Stability against breakup of a negative biexciton with hole mass 1 and electron mass 5 in a plane

Five point charges move in a continuous plane, with H = Σ pᵢ²/2mᵢ + Σᵢ<ⱼ qᵢqⱼ/rᵢⱼ and ħ = 1. Particles 1 to 5 have charges −1, −1, −1, +1, +1 and masses 5, 5, 5, 1, 1. E is the bottom of the spectrum, at zero total momentum. No exclusion principle is imposed, as if identical particles were bosons or all had different internal states. Labels such as 14 name groups of particles. Is there a bound state, and by how much?

All bounds are rounded outwards (lower ones down, upper ones up). Percentages come from the printed numbers and, except the first trial function's, are rounded down.

By the HVZ theorem the continuum starts at the lowest breakup into two fragments. A trial energy proves binding only against lower bounds on those. A fragment with no attraction counts as 0, and a pair with attraction −g/r and ν = 1/mᵢ + 1/mⱼ has −2g²/ν. Triples are bounded below by a verified local energy (Barta) or by their pairs, and quadruples by a splitting into triples. Upper bounds come from Gaussians or from their own breakups. Rounded outwards:
14, 15, 24, 25, 34, 35: g = 1, ν = 1.2, energy [−1.6667, −1.6666]
124, 125, 134, 135, 234, 235: [−1.9795, −1.9627], at least 17% below its pair 14
145, 245, 345: [−1.8700, −1.8573], at least 11% below its pair 14
1234, 1235: [−2.7066, −1.9627]
1245, 1345, 2345: [−4.5625, −3.7741]

The breakups, up to symmetry, are:
fragments | their charges | energy
1245 + 3 | 0, −1 | [−4.5625, −3.7741]
124 + 35 | −1, 0 | [−3.6462, −3.6293]
1234 + 5 | −2, +1 | [−2.7066, −1.9627]
145 + 23 | +1, −2 | [−1.8700, −1.8573]
123 + 45 | −3, +2 | 0
The lowest is 1245 + 3.

A first trial function is exp(−Σ aᵢⱼrᵢⱼ²), with a₁₄ = a₁₅ = a₂₄ = a₂₅ = a₃₄ = a₃₅ = 0.30 and the rest zero. Its kinetic energy is Σaν ≈ (6 × 0.30 × 1.2) ≈ 2.16. Each ⟨1/r⟩ is √(2π/Ω), where Ω is the pair's resistance in a network of conductances aᵢⱼ: Ω₁₂ = Ω₁₃ = Ω₂₃ = 3.333, Ω₁₄ = Ω₁₅ = Ω₂₄ = Ω₂₅ = Ω₃₄ = Ω₃₅ = 2.222, Ω₄₅ = 2.222. The potential energy is 3 × 1.373 − 6 × 1.682 + 1.682 ≈ −4.29. The total, about −2.13, is 53% short of −4.5625.

Sums of such Gaussians, symmetrized and with every aᵢⱼ locally optimized as a random search adds terms, under a growing cap on their widths, give in ball arithmetic the upper bounds U. Margins are relative, and rounded down.
Gaussians | U | margin below −4.5625 | below −3.7741 (no proof) | seconds
1 | −3.39 | −25.7% | −10.2% | 0.03
4 | −4.13 | −9.48% | 9.43% | 0.1
12 | −4.29 | −5.98% | 13.6% | 0.8
35 | −4.3419 | −4.84% | 15.0% | 2.4
100 | −4.3474 | −4.72% | 15.1% | 11
300 | −4.3481 | −4.70% | 15.2% | 69

The best U is 0.57 below the fragments' own upper bound, but two upper bounds prove nothing. Binding stays unproved until 1245 + 3 can be shown to lie above −4.3481. A separate splitting of H into triples gives E ≥ −6.744, so the binding energy is at most 2.97.

In the last trial state (⟨1/r⟩ is rounded so as to raise the energy, and ⟨r⟩ is uncertified):
pairs | qᵢqⱼ | ⟨1/r⟩ | ⟨r⟩ | ⟨r⟩ of the pair alone
12, 13, 23 | +1 | 1.3381 | 1.02 | –
14, 15, 24, 25, 34, 35 | −1 | 2.3827 | 0.831 | 0.600
45 | +1 | 1.5859 | 0.984 | –